Density-matrix bounds for cyanogen bromide (BrCN) as the orbital space grows

The model geometry is linear, with these bond lengths in Å: C–Br 1.78; C–N 1.16. H(M) is the Coulomb Hamiltonian of 10 electrons in the 5 highest filled orbitals of restricted Hartree–Fock/cc-pVDZ and the first M − 5 of their MP2 natural virtual orbitals, with 19 inner orbitals (12 a₁, 1 a₂, 3 b₁, 3 b₂) kept full. This finite model is defined by its integrals in double precision, and its lower bounds say nothing about the continuum.

Orbitals (C2v labels; main atomic weights; outer means beyond the valence shells):
1 (a₁): σ on N; N 2p 58%, N 2s 26%
2 (b₁), 3 (b₂): π(C–Br, C–N); Br 4p 41%, C 2p 36%
4 (b₁), 5 (b₂): mixed π; Br 4p 56%, N 2p 31%
6 (b₁), 7 (b₂): π*(C–N); C 2p 50%, N 2p 46%
8 (a₁): partly outer σ
9 (a₁), 10 (a₂): outer Br dδ
11 (a₁): partly outer σ

E(M) is its lowest singlet eigenvalue, in millihartree (mEh) from the Hartree–Fock determinant Φ, at −2664.6726 hartree. How tight are the lower bounds at M = 7, 8, 10 and 11, and does a bound for one space hold in the next?

Energy bounds are rounded outwards (lower ones down, upper ones up), and the tabulated MP2, CCSD and CCSD(T) energies towards E. The gaps and percentages that follow come from the printed numbers.

⟨H⟩ is linear in the one- and two-electron density matrices (the moments), so its minimum under conditions that every state obeys is a lower bound, here certified in interval arithmetic. The minimizing moments are called the optimum. With annihilators a, occupations n = a†a and their total N, ⟨B†B⟩ ≥ 0 for any linear combination B of monomials aa (D), a†a† (Q) or a†a (G). For aaa (T1) or a†aa (T2), the three-electron terms cancel in ⟨B†B + BB†⟩ ≥ 0. The moments are spin-invariant, and obey the sum rules ⟨X(N − 10)⟩ = ⟨XS_z⟩ = 0 for X = 1 or a†a.

The MP2 occupations of orbitals 6 to 11 are 0.052, 0.052, 0.016, 0.0097, 0.0097, 0.0075. Full CI gives the trial states Ψ, which are numerically exact.
M | determinants | totally symmetric singlet functions | distinct moments | E ≤
7 | C(7,5)² = 441 | 69 | 239 | −81.304
8 | C(8,5)² = 3,136 | 326 | 337 | −104.384
10 | C(10,5)² = 63,504 | 4,956 | 722 | −127.304
11 | C(11,5)² = 213,444 | 15,436 | 1,039 | −135.820

Lower bounds, each with its gap over the correlation energy −E(M) and its seconds:
M | DQ | DQG | DQG+T1 | DQG+T1+T2
7 | −293 (260%, 0.1) | −84.00 (3.3%, 0.1) | −83.33 (2.5%, 0.4) | −82.016 (0.88%, 1.8)
8 | −568 (444%, 0.2) | −108.72 (4.2%, 0.3) | −107.06 (2.6%, 0.7) | −105.023 (0.61%, 3.6)
10 | −1191 (836%, 0.4) | −136.92 (7.6%, 1.1) | −132.00 (3.7%, 1.8) | −128.074 (0.60%, 18)
11 | −1834 (1250%, 1) | −152.06 (12%, 1) | −144.12 (6.1%, 5.2) | −136.752 (0.69%, 37)

At M = 7 (moments are uncertified), the DQG optimum violates T1, for example on orbitals 1 [σ on N], 2 [π(C–Br, C–N)], 4 [mixed π] and 6 [π*(C–N)]. Take B₁ = a₂↑a₁↓a₁↑, B₂ = a₄↑a₁↓a₁↑, B₃ = a₆↓a₆↑a₂↑ and B₄ = a₆↓a₆↑a₄↑, with {B₁†, B₄} = {B₂†, B₃} = 0 (braces are anticommutators).
rounded mean of | Ψ | DQG
{B₁†, B₁} = n₁↑n₁↓n₂↑ + (1−n₁↑)(1−n₁↓)(1−n₂↑) = 1 − n₁↑ − n₁↓ − n₂↑ + n₁↑n₁↓ + n₁↑n₂↑ + n₁↓n₂↑ | 0.98368 | 0.98328
{B₂†, B₂} = n₁↑n₁↓n₄↑ + (1−n₁↑)(1−n₁↓)(1−n₄↑) | 0.98184 | 0.98117
{B₃†, B₃} = n₂↑n₆↑n₆↓ + (1−n₂↑)(1−n₆↑)(1−n₆↓) | 0.01113 | 0.01178
{B₄†, B₄} = n₄↑n₆↑n₆↓ + (1−n₄↑)(1−n₆↑)(1−n₆↓) | 0.01014 | 0.01081
{B₁†, B₂} = [n₁↑n₁↓ − (1−n₁↑)(1−n₁↓)]a†₂↑a₄↑ = −(1 − n₁↑ − n₁↓)a†₂↑a₄↑ | 0.01463 | 0.01475
{B₁†, B₃} = [n₂↑ + (1−n₂↑)]a†₁↑a†₁↓a₆↓a₆↑ = a†₁↑a†₁↓a₆↓a₆↑ | −0.03329 | −0.03610
{B₂†, B₄} = [n₄↑ + (1−n₄↑)]a†₁↑a†₁↓a₆↓a₆↑ = a†₁↑a†₁↓a₆↓a₆↑ | −0.03329 | −0.03610
{B₃†, B₄} = [n₆↑n₆↓ − (1−n₆↑)(1−n₆↓)]a†₂↑a₄↑ = −(1 − n₆↑ − n₆↓)a†₂↑a₄↑ | 0.00881 | 0.01020
For B = B₁ − B₂ + 21B₃ − 22B₄, the last column gives ⟨B†B + BB†⟩ = 0.98328 + 0.98117 + 441×0.01178 + 484×0.01081 − 2×0.01475 − 42×0.03610 − 44×0.03610 − 924×0.01020 = −0.16743, against 0.74897 in Ψ. Alone, this 4×4 block gains next to nothing.

At M = 7, the DQG optimum violates T2, for example on orbitals 2, 3 [π(C–Br, C–N)], 4, 5 [mixed π] and 6, 7 [π*(C–N)]. Take B₁ = a†₅↓a₇↑a₄↑, B₂ = a†₃↓a₇↑a₂↑ and B₃ = a†₇↓a₇↑a₆↑.
rounded mean of | Ψ | DQG
{B₁†, B₁} = n₄↑(1−n₅↓)n₇↑ + (1−n₄↑)n₅↓(1−n₇↑) = n₅↓ − n₄↑n₅↓ + n₄↑n₇↑ − n₅↓n₇↑ | 0.0194 | 0.0215
{B₂†, B₂} = n₂↑(1−n₃↓)n₇↑ + (1−n₂↑)n₃↓(1−n₇↑) | 0.0177 | 0.0196
{B₃†, B₃} = n₆↑n₇↑(1−n₇↓) + (1−n₆↑)(1−n₇↑)n₇↓ | 0.0069 | 0.0065
{B₁†, B₂} = [n₇↑ + (1−n₇↑)]a†₃↓a†₄↑a₅↓a₂↑ = a†₃↓a†₄↑a₅↓a₂↑ | 0.0020 | 0.0022
{B₁†, B₃} = [n₇↑ + (1−n₇↑)]a†₄↑a†₇↓a₆↑a₅↓ = a†₄↑a†₇↓a₆↑a₅↓ | −0.0081 | −0.0091
{B₂†, B₃} = [n₇↑ + (1−n₇↑)]a†₂↑a†₇↓a₆↑a₃↓ = a†₂↑a†₇↓a₆↑a₃↓ | 0.0070 | 0.0078
For B = B₁ − B₂ + 2B₃, the last column gives ⟨B†B + BB†⟩ = 0.0215 + 0.0196 + 4×0.0065 − 2×0.0022 − 4×0.0091 − 4×0.0078 = −0.0049, against 0.0003 in Ψ. Alone, this 3×3 block gives E ≥ −83.88, closing 4.5% of the gap.

At M = 8, the DQG optimum violates T1, for example on orbitals 1 [σ on N], 2 [π(C–Br, C–N)], 4 [mixed π], 6 [π*(C–N)] and 8 [partly outer σ]. Take B₁ = a₆↓a₆↑a₂↑, B₂ = a₆↓a₆↑a₄↑ and B₃ = a₈↑a₆↑a₁↓.
rounded mean of | Ψ | DQG
{B₁†, B₁} = n₂↑n₆↑n₆↓ + (1−n₂↑)(1−n₆↑)(1−n₆↓) = 1 − n₂↑ − n₆↑ − n₆↓ + n₂↑n₆↑ + n₂↑n₆↓ + n₆↑n₆↓ | 0.0100 | 0.0105
{B₂†, B₂} = n₄↑n₆↑n₆↓ + (1−n₄↑)(1−n₆↑)(1−n₆↓) | 0.0093 | 0.0099
{B₃†, B₃} = n₁↓n₆↑n₈↑ + (1−n₁↓)(1−n₆↑)(1−n₈↑) | 0.0052 | 0.0032
{B₁†, B₂} = [n₆↑n₆↓ − (1−n₆↑)(1−n₆↓)]a†₂↑a₄↑ = −(1 − n₆↑ − n₆↓)a†₂↑a₄↑ | 0.0079 | 0.0094
{B₁†, B₃} = [n₆↑ + (1−n₆↑)]a†₂↑a†₆↓a₈↑a₁↓ = a†₂↑a†₆↓a₈↑a₁↓ | 0.0008 | 0.0023
{B₂†, B₃} = [n₆↑ + (1−n₆↑)]a†₄↑a†₆↓a₈↑a₁↓ = a†₄↑a†₆↓a₈↑a₁↓ | −0.0010 | −0.0024
For B = B₁ − B₂ − B₃, the last column gives ⟨B†B + BB†⟩ = 0.0105 + 0.0099 + 0.0032 − 2×0.0094 − 2×0.0023 − 2×0.0024 = −0.0046, against 0.0051 in Ψ. Alone, this 3×3 block gives E ≥ −108.65, closing 1.6% of the gap.

At M = 8, the DQG optimum violates T2, for example on orbitals 1 [σ on N], 2 [π(C–Br, C–N)], 4 [mixed π], 6 [π*(C–N)] and 8 [partly outer σ]. Take B₁ = a†₁↓a₆↑a₁↑, B₂ = a†₄↓a₈↑a₁↑ and B₃ = a†₂↓a₈↑a₁↑.
rounded mean of | Ψ | DQG
{B₁†, B₁} = n₁↑(1−n₁↓)n₆↑ + (1−n₁↑)n₁↓(1−n₆↑) = n₁↓ − n₁↑n₁↓ + n₁↑n₆↑ − n₁↓n₆↑ | 0.0049 | 0.0037
{B₂†, B₂} = n₁↑(1−n₄↓)n₈↑ + (1−n₁↑)n₄↓(1−n₈↑) | 0.0023 | 0.0010
{B₃†, B₃} = n₁↑(1−n₂↓)n₈↑ + (1−n₁↑)n₂↓(1−n₈↑) | 0.0023 | 0.0010
{B₁†, B₂} = −[n₁↑ + (1−n₁↑)]a†₄↓a†₆↑a₈↑a₁↓ = −a†₄↓a†₆↑a₈↑a₁↓ | −0.0012 | −0.0026
{B₁†, B₃} = −[n₁↑ + (1−n₁↑)]a†₂↓a†₆↑a₈↑a₁↓ = −a†₂↓a†₆↑a₈↑a₁↓ | 0.0009 | 0.0024
{B₂†, B₃} = −[n₁↑n₈↑ − (1−n₁↑)(1−n₈↑)]a†₂↓a₄↓ = (1 − n₁↑ − n₈↑)a†₂↓a₄↓ | 0.0000 | 0.0006
For B = B₁ + B₂ − B₃, the last column gives ⟨B†B + BB†⟩ = 0.0037 + 0.0010 + 0.0010 − 2×0.0026 − 2×0.0024 − 2×0.0006 = −0.0055, against 0.0053 in Ψ. Alone, this 3×3 block gives E ≥ −108.63, closing 2.1% of the gap.

The best bounds enclose the fall in E at each step. The last two columns name the first trial state that lies below the smaller space's lower bound.
step | at least | at most | undercuts DQG | undercuts DQ
7 → 8 | −82.016 − (−104.384) = 22.368 | −81.304 − (−105.023) = 23.719 | M = 8 | none here
8 → 10 | −105.023 − (−127.304) = 22.281 | −104.384 − (−128.074) = 23.69 | M = 10 | none here
10 → 11 | −128.074 − (−135.820) = 7.746 | −127.304 − (−136.752) = 9.448 | none here | none here
So a bound does not carry over: the best one for M = 7, 8 or 10 is provably false in the next space.

Floating-point approximations, and the side of E(M) on which the bounds put them:
M | MP2 | CCSD | CCSD(T)
7 | −68.7 above | −80.32 above | −80.50 above
8 | −99.9 above | −102.92 above | −103.14 above
10 | −118.6 above | −125.75 above | −126.05 above
11 | −125.6 above | −134.13 above | −134.54 above
With all 31 virtual orbitals, MP2 gives −222.7.